# A lower bound that keeps the on-site repulsion, by freezing one spin at a time: H₈⁻ as a straight chain with spacings 1.05 and 1.60 Å in turn

H₈⁻, as a straight chain with spacings 1.05 and 1.60 Å in turn. We keep all 9 electrons, in 8 atom-centred combinations of ROHF/6-31G orbitals of the doublet. They are 1 = s(H1), 2 = s(H2), 3 = s(H3), 4 = s(H4), 5 = s(H5), 6 = s(H6), 7 = s(H7), 8 = s(H8). Only the Coulomb integrals (pp|qq) are kept, and the mean field of the others is included in h.

H = Σ h_pq E_pq + ½ Σ (pq|rs) (E_pq E_rs − δ_qr E_ps), where E_pq = a†_p↑ a_q↑ + a†_p↓ a_q↓. It is defined by these rounded integrals, in units of 10 millihartree, with h_pq = h_qp and (pq|rs) = (qp|rs) = (rs|pq). Any others are zero.
h11 = −152, h22 = −178, h33 = −193, h44 = −198, h55 = −198, h66 = −193, h77 = −178, h88 = −152, h12 = −23, h13 = 6, h14 = −2, h15 = −1, h16 = 1, h17 = 1, h18 = −1, h23 = −15, h24 = 5, h25 = 1, h26 = −1, h27 = −1, h28 = 1, h34 = −24, h35 = 6, h36 = −3, h37 = −1, h38 = 1, h45 = −16, h46 = 6, h47 = 1, h48 = −1, h56 = −24, h57 = 5, h58 = −2, h67 = −15, h68 = 6, h78 = −23
(11|11) = 69, (11|22) = 40, (11|33) = 20, (11|44) = 14, (11|55) = 10, (11|66) = 8, (11|77) = 7, (11|88) = 6, (22|22) = 75, (22|33) = 34, (22|44) = 20, (22|55) = 13, (22|66) = 10, (22|77) = 8, (22|88) = 7, (33|33) = 70, (33|44) = 39, (33|55) = 20, (33|66) = 14, (33|77) = 10, (33|88) = 8, (44|44) = 71, (44|55) = 35, (44|66) = 20, (44|77) = 13, (44|88) = 10, (55|55) = 71, (55|66) = 39, (55|77) = 20, (55|88) = 14, (66|66) = 70, (66|77) = 34, (66|88) = 20, (77|77) = 75, (77|88) = 40, (88|88) = 69

Proved bounds are rounded outwards, gaps and percentages come from the printed bounds, and a number after “at most” is rounded up. Means, estimates and other approximate numbers below are rounded one at a time, so a list of them can miss its exact total in the last digit, and one that shows as zero may just be small.

The aim is to bound the lowest energy E of 9 electrons from below, by an argument whose matrices have only one row for each orbital. Write n1 = E_11, T12 = E_12 + E_21 and so on, and |A|² = A†A.

## A trial state

For an upper bound use a Gutzwiller state ψ. Start from the determinant with these molecular orbitals, given as unnormalized combinations of orbitals 1 to 8:
two electrons in each of (50, 38, 3, −5, −1, 1, 0, 0), (0, 0, 1, −1, −5, 3, 38, 50), (−5, 8, 50, 45, 6, −5, −1, 1) and (1, −1, −5, 6, 45, 50, 8, −5)
one up electron in (33, −29, −49, 50, 50, −49, −29, 33)
Expand it in occupations of the original orbitals, and multiply each term by g_p for every doubly occupied p, with g = (0.65, 0.85, 0.75, 0.8, 0.8, 0.75, 0.85, 0.65).
Summing exactly over its 3920 determinants gives, for the occupations and the main hops,
⟨n1⟩ ≈ 1.18, ⟨n2⟩ ≈ 0.98, ⟨n3⟩ ≈ 1.22, ⟨n4⟩ ≈ 1.12, ⟨n5⟩ ≈ 1.12, ⟨n6⟩ ≈ 1.22, ⟨n7⟩ ≈ 0.98, ⟨n8⟩ ≈ 1.18, ⟨T12⟩ ≈ 1.73, ⟨T13⟩ ≈ −0.32, ⟨T23⟩ ≈ 0.65, ⟨T24⟩ ≈ −0.10, ⟨T34⟩ ≈ 1.50, ⟨T35⟩ ≈ −0.33, ⟨T45⟩ ≈ 0.80, ⟨T46⟩ ≈ −0.33, ⟨T56⟩ ≈ 1.50, ⟨T57⟩ ≈ −0.10, ⟨T67⟩ ≈ 0.65, ⟨T68⟩ ≈ −0.32, ⟨T78⟩ ≈ 1.73
The one-electron part of H has the mean −1815.846 and the repulsion 770.573, both rounded up, so E ≤ −1045.27.

## Dropping the fluctuations

Measure the charges from round values near their means, δn = n − (1.2, 1, 1.2, 1.1, 1.1, 1.2, 1, 1.2), and let W = ½ Σ (pp|qq) δn_p δn_q, summed over all p and q. Then
H − W = −1030.98 + 10.5 n1 + 13 n2 + 15.3 n3 + 15.7 n4 + 15.7 n5 + 15.3 n6 + 13 n7 + 10.5 n8 − 23 T12 + 6 T13 − 2 T14 − T15 + T16 + T17 − T18 − 15 T23 + 5 T24 + T25 − T26 − T27 + T28 − 24 T34 + 6 T35 − 3 T36 − T37 + T38 − 16 T45 + 6 T46 + T47 − T48 − 24 T56 + 5 T57 − 2 T58 − 15 T67 + 6 T68 − 23 T78
Call the matrix of this one-electron operator F. Its eigenvalues, rounded down and checked exactly, are −15.11, −13.68, −10.8, −5.42, 12.48, 33.04, 46.91 and 61.54. The Coulomb matrix (pp|qq) is positive definite, so dropping W and filling the lowest levels gives Onsager's bound, E ≥ −1030.98 − 2·15.11 − 2·13.68 − 2·10.8 − 2·5.42 + 12.48 = −1108.52.

That is about 63.25 below the upper bound, and ⟨W⟩ in ψ accounts for 56.73 of it, because hopping keeps the charges fluctuating:
⟨δn1²⟩ ≈ 0.36, ⟨δn2²⟩ ≈ 0.39, ⟨δn3²⟩ ≈ 0.38, ⟨δn4²⟩ ≈ 0.41, ⟨δn5²⟩ ≈ 0.41, ⟨δn6²⟩ ≈ 0.38, ⟨δn7²⟩ ≈ 0.39, ⟨δn8²⟩ ≈ 0.36

## How much on-site repulsion can be kept

The next argument can handle on-site terms ½ u_p δn_p², so take as much of them out of W as leaves the rest a sum of squares. Then Σ u_p c_p² can't exceed Σ (pp|qq) c_p c_q for any charges c that add up to zero. The tightest limits from moving one charge between two orbitals, along with the tightest for each orbital, are
u1 + u2 ≤ 64, u2 + u3 ≤ 77, u3 + u4 ≤ 63, u4 + u5 ≤ 72, u5 + u6 ≤ 63, u6 + u7 ≤ 77, u7 + u8 ≤ 64
W is smallest on a pattern of charges near c = (−1, 2, −3, 4, −4, 3, −2, 1), which gives the limit u1 + 4 u2 + 9 u3 + 16 u4 + 16 u5 + 9 u6 + 4 u7 + u8 ≤ 1374.
Each unit of u_p gains about ½ ⟨δn_p²⟩, and the estimates here use unrounded values. Equal values can go up to about 22.7, for an estimated gain of 35.0. By this estimate, it is better to spend where the fluctuation is largest for its coefficient in these limits. Within the limits from every possible c, we maximize a weighted sum of the √(u_p + ū), where ū is the limit for equal values. We try weighting by the fluctuations, and then by how fast each u_p raises the next argument's bound, and keep the u with the higher bound. Tuning numerically gives
u = (34, 21, 22, 21, 21, 22, 21, 34), with an estimated gain of 37.4.
With these values, the rest of W is smallest on a pattern of charges near c = (−1, 1, −1, 1, −1, 1, −1, 1), which gives the limit u1 + u2 + u3 + u4 + u5 + u6 + u7 + u8 ≤ 200.
The δn add up to zero, so eliminate δn8 from W′ = W − ½ Σ u_p δn_p² and complete the square in each of the others in turn. The weights are about 29, 4.4, 13, 6.1, 9.8, 4.8 and 1.1, all positive, so W′ ≥ 0, and dropping it leaves a Hubbard model.

## Freezing one spin at a time

Let z_p = n_p − 1 and s_pσ = 2 a†_pσ a_pσ − 1, which is ±1. Then ½ u_p z_p² = Δ_p (1 + s_p↑ s_p↓), with Δ = u/4. Following Langer and Mattis, give half of this interaction to each spin. The up electrons then move in a potential ±Δ_p that the down electrons set:
K↑ = Σ M_pq (a†_p↑ a_q↑ − ½ δ_pq), with M_pq = f_pq + δ_pq Δ_p s_p↓,
and likewise for K↓. Off the diagonal, f = F. On it, f_pp = F_pp − u_p z̄_p − μ − v_p, where z̄ = z − δn is roughly the mean of z, and μ is a chemical potential, which is tuned, and usually puts zero between the filled and empty eigenvalues of f, or near a half-filled one. The terms v_p z_p are held back to cancel ones that the squares will produce, so v is adjusted to match those, both before and after the squares are rounded. Take
Δ = (8.5, 5.25, 5.5, 5.25, 5.25, 5.5, 5.25, 8.5)
z̄ = (0.2, 0, 0.2, 0.1, 0.1, 0.2, 0, 0.2)
μ = 11
v = (−2.1, −0.2, −1.2, −0.4, −0.7, −1.4, 0.1, −2.1)
Then f has the diagonal (−5.2, 2.2, 1.1, 3, 3.3, 1.3, 1.9, −5.2). The constant gains tr F + Σ Δ + ½ Σ u z̄² + μ Σ z, and becomes −1030.98 + 109 + 49 + 2.45 + 11 = −859.53. So
H ≥ K↑ + K↓ − 859.53 − 2.1 z1 − 0.2 z2 − 1.2 z3 − 0.4 z4 − 0.7 z5 − 1.4 z6 + 0.1 z7 − 2.1 z8

For two vectors χ and φ, let C = Σ χ_p a_p↑ and B = Σ (Mφ)_p a_p↑. The s_p↓ commute with every a_q↑, so B†B + BB† is just |Mφ|², and the terms with six fermion operators cancel between these two squares:
|wC + B|² + |wC† − B†|² = w² |χ|² + |Mφ|² + w ([C†, B] + [B†, C])
If the χ and φ run over dual bases, the commutators add up to 4K↑. Since s² = 1, |Mφ|² = φ·Qφ + 2 Σ Δ_p φ_p (fφ)_p s_p↓, where Q = f² + Δ². So, dividing by 4w and adding the two spins,
K↑ + K↓ ≥ −Σ (w |χ|² + φ·Qφ/w)/2 − Σ r_p z_p, with r_p = Δ_p Σ φ_p (fφ)_p/w,
where the unlabelled sums run over the basis, and each member has its own w > 0. Call the first sum the cost. The lower triangle of Q, rounded, is
1: 672
2: −35, 815
3: 357, −297, 915
4: −231, 408, −301, 936
5: 30, −125, 454, −375, 937
6: −8, 46, −253, 454, −313, 916
7: 15, −10, 46, −125, 408, −295, 814
8: −20, 15, −8, 30, −231, 359, −28, 672

## Choosing the basis

The simplest choice makes χ = φ each orbital in turn, with w = √Q_pp. The cost is then about 25.9 + 28.6 + 30.3 + 30.6 + 30.6 + 30.3 + 28.5 + 25.9 = 230.7, which would give about −1090.2 if the terms in z still cancelled. That wastes the off-diagonal part of Q. Replacing the basis vector φ⁽ᵏ⁾ by φ⁽ᵏ⁾ − x φ⁽ʲ⁾, and χ⁽ʲ⁾ by χ⁽ʲ⁾ + x χ⁽ᵏ⁾, keeps the bases dual. To second order it is best at x = Q_jk/(w_j (w_j + w_k)), where it gains Q_jk²/(2 w_j w_k (w_j + w_k)). These are the pairs with a Q_jk that is not rounded to zero, or the twelve largest if there are more, worked out from the unrounded Q.

| j, k | x | estimated gain |
| --- | --- | --- |
| 1, 3 | 0.25 | 1.45 |
| 2, 3 | −0.18 | 0.87 |
| 2, 4 | 0.24 | 1.61 |
| 3, 4 | −0.16 | 0.81 |
| 3, 5 | 0.25 | 1.83 |
| 3, 6 | −0.14 | 0.58 |
| 4, 5 | −0.20 | 1.23 |
| 4, 6 | 0.24 | 1.83 |
| 5, 6 | −0.17 | 0.87 |
| 5, 7 | 0.23 | 1.61 |
| 6, 7 | −0.17 | 0.86 |
| 6, 8 | 0.21 | 1.46 |

No basis can bring the cost below the trace of √Q, which is about 212.4. That is reached when Σ w χχᵀ = √Q, so take the χ from completing squares in √Q, which to first order gives the x above. We choose the basis before the last adjustment of v, and so with a Q slightly different from the one shown. The dual vectors φ form a triangular matrix. Round it to one decimal, move entries below its diagonal by 0.1 where that lowers the cost, and drop those that gain almost nothing. The χ are then the exact duals of the φ, and are shown rounded. Each w is near √(φ·Qφ/|χ|²), and each cost (w |χ|² + φ·Qφ/w)/2 is rounded up.

| φ | χ | φ·Qφ | w | cost |
| --- | --- | --- | --- | --- |
| (1, 0, 0, 0, 0, 0, 0, 0) | (1, 0, 0.3, −0.2, −0.04, 0.06, −0.004, −0.015) | 672.3 | 24 | 27.64 |
| (0, 1, 0, 0, 0, 0, 0, 0) | (0, 1, −0.2, 0.3, −0.04, −0.04, −0.03, 0.04) | 815.4 | 27 | 30.44 |
| (−0.3, 0.2, 1, 0, 0, 0, 0, 0) | (0, 0, 1, 0, 0.4, −0.2, −0.04, 0.092) | 680 | 24 | 28.69 |
| (0.2, −0.3, 0, 1, 0, 0, 0, 0) | (0, 0, 0, 1, −0.2, 0.4, −0.04, −0.088) | 703 | 24 | 29.16 |
| (0.2, −0.1, −0.4, 0.2, 1, 0, 0, 0) | (0, 0, 0, 0, 1, 0, 0.3, −0.24) | 614 | 23 | 26.55 |
| (−0.2, 0.2, 0.2, −0.4, 0, 1, 0, 0) | (0, 0, 0, 0, 0, 1, −0.2, 0.36) | 615.3 | 23 | 26.83 |
| (−0.1, 0.1, 0.2, −0.1, −0.3, 0.2, 1, 0) | (0, 0, 0, 0, 0, 0, 1, 0.2) | 579 | 24 | 24.55 |
| (0.2, −0.2, −0.3, 0.3, 0.3, −0.4, −0.2, 1) | (0, 0, 0, 0, 0, 0, 0, 1) | 364.3 | 19 | 19.09 |

They give r ≈ (−2.13498, −0.21900, −1.26112, −0.39087, −0.68960, −1.41908, 0.14419, −2.05789). Since |z_p| ≤ 1, what is left of Σ (v_p − r_p) z_p is at least −0.25. Hence
E ≥ −859.53 − 27.64 − 30.44 − 28.69 − 29.16 − 26.55 − 26.83 − 24.55 − 19.09 − 0.25 = −1072.73
which closes 57% of the gap between Onsager's bound and the upper bound.

## Where the slack is

The lower bound is at most 27.46 below the upper bound. Evaluating each nonnegative part in ψ shows where that slack lies.

| part | slack |
| --- | --- |
| W′, the repulsion that was dropped | 19.33 |
| the squares of the first row | 0.28 |
| the squares of the second row | 0.48 |
| the squares of the third row | 0.79 |
| the squares of the fourth row | 0.69 |
| the squares of the fifth row | 1.39 |
| the squares of the sixth row | 1.49 |
| the squares of the seventh row | 0.85 |
| the squares of the eighth row | 1.84 |
| rounding, and the leftover terms in z | 0.31 |
| rounding of the total and of the rows above | 0.01 |

## Result

So −1072.73 ≤ E ≤ −1045.27 is proved for this Hamiltonian. The window is 27.46 wide (about 275 millihartree). Diagonalizing in floating point gives E ≈ −1046.47, which isn't part of the proof.